Choosing moments to bound the energy of a C₉H₉ cation with one triangle in the extended Hubbard model

The neutral parent is C₉H₉, with the SMILES [CH2]C=C1C(C=C)=C1C=C. Its nine carbons, numbered in that order, have one π orbital each, and the nine bonds are 1–2–3–4–5–6, 7–8–9, 3–7 and 4–7. The Hamiltonian is H = −t Σ hᵢⱼ + U Σ nᵢ↑nᵢ↓ + V Σ (nᵢ − 1)(nⱼ − 1), where hᵢⱼ = Σσ (c†ᵢσ cⱼσ + h.c.) hops along a bond. Here t = 1, U = 4 and V = 1.5 on the bonds, so energies are in units of t.

E₀ is the lowest energy of this finite lattice model with eight π electrons. Which of 10 families of constraints raise a lower bound on it most cheaply?

Bounds are rounded outwards (lower ones down, upper ones up). Unless stated otherwise, gaps and percentages come from the printed numbers.

The Hückel levels are −2.481, −1.247 (twice), −0.689, 0.445 (twice), 1.170 and 1.802 (twice), so eight free electrons close a shell below a gap of 1.134, at a total of −11.33. With the interaction, the best determinant found, which breaks spin symmetry with |n↑ − n↓| up to 0.61, gives E₀ ≤ −7.0183, and a Lanczos vector of spin 0 over 15,876 determinants gives E₀ ≤ −8.0871. Their difference, 1.0688, serves as the correlation energy.

A ground state makes the matrix ⟨A†B⟩ positive semidefinite for A, B in any list of operators, and has ⟨A†(Σnᵢ − 8)⟩ = 0, so the least ⟨H⟩ under these conditions is a lower bound. The first list has 1, cᵢσ, nᵢ, nᵢ↑nᵢ↓, cᵢ↑cᵢ↓, the spins Sᵢ and their adjoints. Averaging over spin rotations and the six permutations of the atoms that preserve H leaves 66 unknown moments, and the bound is −12.1618. No state has the optimal moments found. They make atom 2 empty, single and double with probabilities p₀ = 0.099, p₁ = 0.901 and p₂ = 0.000, for which Cauchy–Schwarz limits √(⟨h₁₂⟩² + ⟨h₂₃⟩²) to √(8p₁)(√p₀ + √p₂) = 0.84, yet they have √(1.737² + 0.935²) = 1.97.

At atom 3 the equations of motion are
  [c₃↑, H] = −c₂↑ − c₄↑ − c₇↑ + 4n₃↓c₃↑ + φc₃↑,
  [n₃↓c₃↑, H] = 4n₃↓c₃↑ + φn₃↓c₃↑ − (n₃↓c₂↑ − S⁻₃c₂↓ + c†₂↓c₃↑c₃↓) − (n₃↓c₄↑ − S⁻₃c₄↓ + c†₄↓c₃↑c₃↓) − (n₃↓c₇↑ − S⁻₃c₇↓ + c†₇↓c₃↑c₃↓),
where φ = 1.5(n₂ − 1) + 1.5(n₄ − 1) + 1.5(n₇ − 1) is the potential of the other atoms.
They suggest some of these 10 candidates, each taken together with adjoints, spin-rotated images and i ↔ j:
- Hubbard operators: nᵢ↓cᵢ↑ on the 9 atoms
- bond hops: c†ᵢσ cⱼσ′ on the 9 bonds
- spin-dressed electrons: Sᶻᵢcⱼ↑ + S⁻ᵢcⱼ↓ on the 9 bonds
- charge-dressed electrons: nᵢcⱼ↑ on the 9 bonds
- spin twists: Sᵢ×Sⱼ on the 9 bonds
- assisted hops: Σσ (nᵢ,−σ − ½)c†ᵢσ cⱼσ on the 9 bonds
- distant spin dressings: Sᶻᵢcₖ↑ + S⁻ᵢcₖ↓ on the 9 pairs i, k two bonds apart
- distant charge dressings: nᵢcₖ↑ on the 9 pairs i, k two bonds apart
- three-site operators: the spin-½ parts of c†cc, one factor per atom, on the 10 connected triples
- four-site density matrices: ρ ⪰ 0 on the 12 connected sets of four

Each round tries every candidate left. The table gives the share of the remaining gap that it closes, and in brackets the moments that it adds. Of those that close at least 2% and a third of the round's largest share, the best per added moment is kept. A row ends when its family is kept. We stop after six rounds. Figures for sets whose bounds aren't printed use unrounded values.

candidate | round 1 | round 2 | round 3 | round 4 | round 5 | round 6
Hubbard operators | 48% (24)
bond hops | 86% (71) | 73% (66)
spin-dressed electrons | 0% (58) | 7% (72) | 15% (64) | 12% (57) | 32% (147) | 51% (150)
charge-dressed electrons | 46% (58) | 72% (72) | 21% (64) | 19% (49) | 34% (140)
spin twists | 0% (7) | 0% (7) | 1% (18) | 8% (17) | 4% (17) | 5% (13)
assisted hops | 36% (118) | 8% (108) | 32% (140)
distant spin dressings | 0% (55) | 5% (71) | 6% (62) | 6% (62) | 8% (184) | 17% (200)
distant charge dressings | 8% (55) | 50% (71) | 10% (62) | 11% (54) | 22% (169) | 25% (167)
three-site operators | 0% (273) | 2% (340) | 32% (300) | 27% (289)
four-site density matrices | 94% (1689) | 90% (1670) | 73% (1626) | 69% (1534) | 70% (1440) | 72% (1390)

round | added | moments | largest block | seconds for the kept set | E₀ ≥ | gap/correlation energy
1 | Hubbard operators | 90 | 12 | 0.09 | −10.2137 | 199%
2 | bond hops | 156 | 23 | 0.2 | −8.6553 | 53%
3 | assisted hops | 296 | 45 | 0.5 | −8.4708 | 36%
4 | three-site operators | 585 | 45 | 2.3 | −8.3688 | 26%
5 | charge-dressed electrons | 725 | 56 | 4.0 | −8.2731 | 17%
6 | spin-dressed electrons | 875 | 67 | 6.1 | −8.1777 | 8.5%

The distant charge dressings work together with the Hubbard operators: they raise the bound by 0.346 in round 1, but by 1.057 in round 2. Once the bond hops are in, the gain from four-site density matrices falls from 1.921 to 0.415. Leaving one family out of the final set multiplies its gap by 1.61 (Hubbard operators), 1.08 (bond hops), 1.07 (assisted hops), 2.3 (three-site operators), 2.1 (charge-dressed electrons) and 2.1 (spin-dressed electrons).

Here are some uncertified moments of the optima found, beside the symmetry-averaged trial state's. Some spin correlations are left out.

moment | round 1 | round 2 | round 6 | trial state
⟨n₁⟩ | 0.857 | 0.860 | 0.869 | 0.870
⟨n₂⟩ | 0.953 | 0.960 | 0.993 | 1.006
⟨n₃⟩ | 0.857 | 0.846 | 0.806 | 0.790
⟨n₁↑n₁↓⟩ | 0.069 | 0.061 | 0.072 | 0.076
⟨n₂↑n₂↓⟩ | 0.162 | 0.136 | 0.160 | 0.165
⟨n₃↑n₃↓⟩ | 0.125 | 0.100 | 0.110 | 0.111
⟨h₁₂⟩ | 1.565 | 1.483 | 1.536 | 1.580
⟨h₂₃⟩ | 0.992 | 0.921 | 0.841 | 0.790
⟨h₃₄⟩ | 1.022 | 1.020 | 1.051 | 1.086
⟨S₁·S₂⟩ | – | – | −0.434 | −0.455
⟨S₂·S₃⟩ | – | – | −0.113 | −0.089
⟨S₃·S₄⟩ | – | – | −0.150 | −0.152

The mean occupations per one-electron orbital, each rounded on its own, are:

level | round 1 | round 2 | round 6 | trial state
−2.481 | 1.991 | 1.943 | 1.944 | 1.947
−1.247 | 1.931 | 1.887 | 1.877 | 1.883
−0.689 | 1.745 | 1.670 | 1.776 | 1.821
0.445 | 0.180 | 0.252 | 0.160 | 0.130
1.170 | 0.029 | 0.025 | 0.107 | 0.117
1.802 | 0.007 | 0.042 | 0.049 | 0.045

With the multipliers checked in interval arithmetic, the families kept give −8.1777 ≤ E₀ ≤ −8.0871. For other values of V, here is the bracket with the first list and Hubbard operators, and the share of it that one more family closes.

V | 0 | 0.5 | 1 | 2 | 4
E₀ ≤ | −6.682 | −7.055 | −7.513 | −8.821 | −15.242
E₀ ≥ | −7.306 | −8.122 | −9.076 | −11.605 | −20.398
bond hops | 14% | 51% | 65% | 79% | 64%
spin-dressed electrons | 63% | 32% | 16% | 2% | 4%
charge-dressed electrons | 26% | 56% | 68% | 74% | 68%
spin twists | 0% | 0% | 0% | 0% | 0%
assisted hops | 10% | 24% | 15% | 4% | 3%
distant spin dressings | 44% | 22% | 11% | 1% | 1%
distant charge dressings | 12% | 33% | 43% | 56% | 54%
three-site operators | 15% | 8% | 5% | 1% | 9%
four-site density matrices | 83% | 89% | 90% | 90% | 93%